Temple and Schur bounds for Mn₄ as an open chain of 4

Sites 1, 4 are Mn³⁺ (s = 2); sites 2, 3 are Mn⁴⁺ (s = 3/2). H = Σ J Sᵢ·Sⱼ over 3 bonds (model values, cm⁻¹):
J = 50 on 1–2
J = 40 on 3–4
J = 35 on 2–3
Bound E(S), the lowest energy of total spin S, and find the ground state's spin.

Bounds are rounded outwards (lower ones down, upper ones up), and the squared elements w and the terms of Schur's sum are rounded up. Errors and differences come from the printed numbers.

With S(…) summing spins, H is H₀ = 50 S₁·S₂ + 40 S₃·S₄ plus V = 35 S₂·S₃. If S(1,2) and S(3,4) have spins a and b, H₀ has Kambe's levels ε = 25 a(a+1) + 20 b(b+1) − 438.75. Also 35 S₂·S₃ ≥ −35×(3/2)×(3/2 + 1) = −131.25.

By Weyl, a sector's nth level is at least its nth ε − 131.25; ρ is this bound for n = 2. Its first Kambe state has ⟨H⟩ = η ≥ E, where each bond of V adds J × projection factors × the dot product of the groups it joins. V's squared elements w to other states follow from 6j symbols, and only nonzero ones are listed. Temple gives E ≥ η − Σw/(ρ − η) if η < ρ. The Schur complement gives E ≥ L if L < ρ and Σ w/(ε − 131.25 − L) ≤ η − L.

S = 0, 4 multiplets: (a, b) = (1/2, 1/2) at ε = −405, (3/2, 3/2) at −270, (5/2, 5/2) at −45, (7/2, 7/2) at 270.
  η = −405 + 35×(−1)×(−1)×(−3/4) = −431.25, and ρ = −401.25.
  To (3/2, 3/2) at −270: w = 35²×9/2 = 5512.5
  Temple: E ≥ −431.25 − 5512.5/30 ≥ −615.0, worse than Weyl's −536.25.
  Schur: L = −492 works, as 5512.5/90.75 ≤ 60.75 ≤ 60.75.

S = 1, 10 multiplets: (a, b) = (1/2, 1/2) at ε = −405, (1/2, 3/2) at −345, (3/2, 1/2) at −330, (3/2, 3/2) at −270, …
  η = −405 + 35×(−1)×(−1)×(1/4) = −396.25, and ρ = −476.25.
  To (1/2, 3/2) at −345: w = 35²×1 = 1225
  To (3/2, 1/2) at −330: w = 35²×1 = 1225
  To (3/2, 3/2) at −270: w = 35²×5/2 = 3062.5
  Temple fails, as η ≥ ρ.
  Schur: L = −502.6 works, as 1225/26.35 + 1225/41.35 + 3062.5/101.35 ≤ 46.49 + 29.63 + 30.22 = 106.34 ≤ 106.35.

S = 2, 13 multiplets: (a, b) = (1/2, 3/2) at ε = −345, (3/2, 1/2) at −330, (3/2, 3/2) at −270, (1/2, 5/2) at −245, …
  η = −345 + 35×(−1)×(1/5)×(3/4) = −350.25, and ρ = −461.25.
  To (3/2, 1/2) at −330: w = 35²×9/4 < 2757
  To (3/2, 3/2) at −270: w = 35²×9/50 = 220.5
  To (1/2, 5/2) at −245: w = 35²×21/25 = 1029
  To (3/2, 5/2) at −170: w = 35²×147/100 < 1801
  Temple fails, as η ≥ ρ.
  Schur: L = −485.6 works, as 2757/24.35 + 220.5/84.35 + 1029/109.35 + 1801/184.35 ≤ 113.23 + 2.62 + 9.42 + 9.77 = 135.04 ≤ 135.35. Weyl's −476.25 is better.

S = 3, 13 multiplets: (a, b) = (3/2, 3/2) at ε = −270, (1/2, 5/2) at −245, (5/2, 1/2) at −205, (3/2, 5/2) at −170, …
  η = −270 + 35×(1/5)×(1/5)×(9/4) = −266.85, and ρ = −376.25.
  To (1/2, 5/2) at −245: w = 35²×21/10 = 2572.5
  To (5/2, 1/2) at −205: w = 35²×21/10 = 2572.5
  To (3/2, 5/2) at −170: w = 35²×84/625 = 164.64
  To (5/2, 3/2) at −145: w = 35²×84/625 = 164.64
  To (5/2, 5/2) at −45: w = 35²×441/625 = 864.36
  Temple fails, as η ≥ ρ.
  Schur: L = −404.1 works, as 2572.5/27.85 + 2572.5/67.85 + 164.64/102.85 + 164.64/127.85 + 864.36/227.85 ≤ 92.37 + 37.92 + 1.61 + 1.29 + 3.8 = 136.99 ≤ 137.25. Weyl's −401.25 is better.

Diagonalization certifies −462.321 ≤ E(0) ≤ −462.320. Errors from that upper end, relative to η − E ≈ −431.25 + 462.32 = 31.07, with Schur and Ritz keeping the lowest Kambe states exactly:
  Weyl: ≥ −536.25 (238%)
  Temple: ≥ −615.0 (491%)
  1 state: ≥ −492 (95.5%), ≤ −431.25 (100%)
  2 states: ≥ −462.77 (1.4%), ≤ −460.9 (4.6%)
  3 states: ≥ −462.321 (<0.01%), ≤ −462.313 (0.023%)
Second-order perturbation theory, −431.25 − 5512.5/135 ≈ −472.1, is too low by 31% of η − E.

For other spins Weyl gives E(4) ≥ −301.25 from (3/2, 5/2), E(5) ≥ −176.25 from (5/2, 5/2), E(6) ≥ −36.25 from (5/2, 7/2), and no less for the rest. That leaves S = 0, 1 and 2 open. With every sector diagonalized, E(0) ≤ −462.32 and any other spin has E ≥ −448.66, so 0 is lowest, by at least 13.66 cm⁻¹.